Bottom of the lowest band, from local energies, in a simple cubic lattice with space group Pm3̄n

A particle in the infinite continuum has H = −∇² + V, where

V = 0.5 C₁ − 0.4 C₂ − 0.2 C₃
C₁ = cos(x + y) + cos(x − y) + cyclic
C₂ = cos 2x cos y − cos 2x cos z + cyclic
C₃ = cos(2x + 2y) + cos(2x − 2y) + cyclic

Lengths are in units of a/2π and energies of (2πħ/a)²/2m, for a cube of side a. Reciprocal vectors G = (h, j, l) have integer entries, and |G|² = h² + j² + l². Bound the least energy E₀, which is measured from V's mean. “+ cyclic” adds the two images, under x → y → z → x, of all the terms before it in its sum.

Bounds are rounded outwards (lower ones down, upper ones up). Percentages come from the printed numbers.

Term by term V ≥ −(0.5×6 + 0.4×6 + 0.2×6) = −6.6, and subdividing the cell proves V ≥ v = −2.21. To improve on E₀ ≥ −2.21, write H = (∇ + ∇S)†·(∇ + ∇S) + ε, with S real and periodic. Here ε = V + ∇²S − |∇S|² is the local energy of exp(−S). The first term is nonnegative and annihilates exp(−S), so min ε ≤ E₀ ≤ max ε (Barta).

Build S from C₁, C₂ and C₃. Each symmetrized wave C below has −∇²C = tC, so its coefficient in ∇Cᵢ·∇Cⱼ is that in CᵢCⱼ times (tᵢ + tⱼ − t)/2.

wave | t | size at most
C₁ | 2 | 6
C₂ | 5 | 6
C₃ | 8 | 6
C₄ = cos 2x + cos 2y + cos 2z | 4 | 3
C₅ = cos 2x cos y cos z + cyclic | 6 | 3
C₆ = cos 3x cos y + cos 3x cos z + cyclic | 10 | 6
C₇ = cos 2x cos 2y cos 2z | 12 | 1
C₈ = cos 3x cos 2y − cos 3x cos 2z + cyclic | 13 | 6
C₉ = cos 3x cos 2y cos z + cos 3x cos y cos 2z + cyclic | 14 | 6
C₁₀ = cos 4x + cos 4y + cos 4z | 16 | 3
C₁₁ = cos 4x cos y − cos 4x cos z + cyclic | 17 | 6
C₁₂ = cos 4x cos y cos z + cyclic | 18 | 3
C₁₃ = cos(3x + 3y) + cos(3x − 3y) + cyclic | 18 | 6
C₁₄ = cos 4x cos 2y + cos 4x cos 2z + cyclic | 20 | 6
C₁₅ = cos 4x cos 2y cos z − cos 4x cos y cos 2z + cyclic | 21 | 6
C₁₆ = cos 4x cos 2y cos 2z + cyclic | 24 | 3
C₁₇ = cos 4x cos 3y − cos 4x cos 3z + cyclic | 25 | 6
C₁₈ = cos(4x + 4y) + cos(4x − 4y) + cyclic | 32 | 6

C₁² = 3 + 2 C₁ + 2 C₄ + 4 C₅ + (1/2) C₃, so |∇C₁|² = 6 + 2 C₁ − 4 C₅ − C₃
C₁C₂ = −(3/2) C₂ + (1/2) C₈, so ∇C₁·∇C₂ = −(3/2) C₂ − (3/2) C₈
C₁C₃ = (1/2) C₁ + 4 C₅ + C₆ + 2 C₉ + (1/2) C₁₃, so ∇C₁·∇C₃ = 2 C₁ + 8 C₅ − 4 C₉ − 2 C₁₃
C₂² = 3/2 − (3/4) C₁ + (1/2) C₄ + 2 C₅ − (1/2) C₃ − (1/2) C₆ − 3 C₇ + C₉ + (1/2) C₁₀ − C₁₂ − (1/4) C₁₃ + (1/4) C₁₄, so |∇C₂|² = 15/2 − 3 C₁ + (3/2) C₄ + 4 C₅ − (1/2) C₃ + 3 C₇ − 2 C₉ − (3/2) C₁₀ + 4 C₁₂ + C₁₃ − (5/4) C₁₄
C₂C₃ = −C₂ + (1/2) C₁₁ − C₁₅ + (1/2) C₁₇, so ∇C₂·∇C₃ = −4 C₂ − C₁₁ + 4 C₁₅ − 3 C₁₇
C₃² = 3 + 2 C₃ + 2 C₁₀ + 4 C₁₆ + (1/2) C₁₈, so |∇C₃|² = 24 + 8 C₃ − 16 C₁₆ − 4 C₁₈

For S = s₁C₁ + s₂C₂ + s₃C₃, ε has mean −6 s₁² − 7.5 s₂² − 24 s₃², and its terms include C₁ times 0.5 − 2 s₁ − 2 s₁² − 4 s₁s₃ + 3 s₂², C₂ times −0.4 − 5 s₂ + 3 s₁s₂ + 8 s₂s₃ and C₃ times −0.2 − 8 s₃ + s₁² + 0.5 s₂² − 8 s₃².

The coefficients 0.25, −0.08 and −0.025 would make ∇²S cancel V. Tuned for a term-by-term estimate, S = 0.22 C₁ − 0.089 C₂ − 0.018 C₃ gives
ε = −0.3575835 + 0.002803 C₁ − 0.000924 C₂ − 0.0062315 C₃ − 0.0118815 C₄ + 0.225276 C₅ − 0.023763 C₇ − 0.05874 C₈ − 0.015838 C₉ + 0.0118815 C₁₀ + 0.003204 C₁₁ − 0.031684 C₁₂ − 0.023761 C₁₃ + 0.00990125 C₁₄ − 0.012816 C₁₅ + 0.005184 C₁₆ + 0.009612 C₁₇ + 0.001296 C₁₈.
The waves add up to at most 1.7523 in size, so E₀ ≥ −2.110.

Tuned for the true minimum, S = 0.16 C₁ − 0.075 C₂ − 0.024 C₃ gives
ε = −0.2096115 + 0.161035 C₁ − 0.0466 C₂ + 0.0158045 C₃ − 0.0084375 C₄ + 0.14134 C₅ − 0.016875 C₇ − 0.036 C₈ − 0.01947 C₉ + 0.0084375 C₁₀ + 0.0036 C₁₁ − 0.0225 C₁₂ − 0.020985 C₁₃ + 0.00703125 C₁₄ − 0.0144 C₁₅ + 0.009216 C₁₆ + 0.0108 C₁₇ + 0.002304 C₁₈.
Subdivision proves −0.588 ≤ ε ≤ 1.04 everywhere.

Since min ε is concave in S, it can be maximized numerically, and then proved by subdivision. The listed waves join S in order of their terms' sizes in the last ε above. The shortfall is measured from the upper end of −0.3449 ≤ E₀ ≤ −0.3448, which Ritz's method and a Schur complement give in 674 fully symmetric functions (the ground state is positive, so it has that symmetry).

waves in S | rounded coefficients of C₁, C₂, C₃ | E₀ ≥ | relative shortfall | time
C₁, C₂ and C₃ | 0.16, −0.075, −0.024 | −0.585 | 70% | 1.8 s
+ C₅, C₈ | 0.21, −0.072, −0.016 | −0.478 | 39% | 3.7 s
+ C₉, C₁₃, C₁₅ | 0.22, −0.081, −0.019 | −0.419 | 22% | 0.6 s
+ C₄, C₁₂, C₁₄, C₁₆, C₁₇ | 0.21, −0.083, −0.018 | −0.380 | 10% | 0.7 s
+ C₆, C₇, C₁₀, C₁₁, C₁₈ | 0.21, −0.085, −0.019 | −0.359 | 4.1% | 0.8 s

The dual of the first row minimizes the energy over densities subject only to the uncertainty relation ⟨−∇²⟩ ≥ ⟨C₁⟩²/⟨6 + 2 C₁ − 4 C₅ − C₃⟩ and those for other mixtures of C₁, C₂ and C₃. These means are uncertified:

mean of | relaxed density | ground state
C₁ | −1.2 | −0.9
C₂ | 0.57 | 0.37
C₃ | 0.58 | 0.18
−∇² | 0.35 | 0.28

Second-order perturbation theory gives −0.5²×3/2 − 0.4²×(3/2)/5 − 0.2²×3/8 ≈ −0.4380, which is provably too low, by about 27% of |E₀|.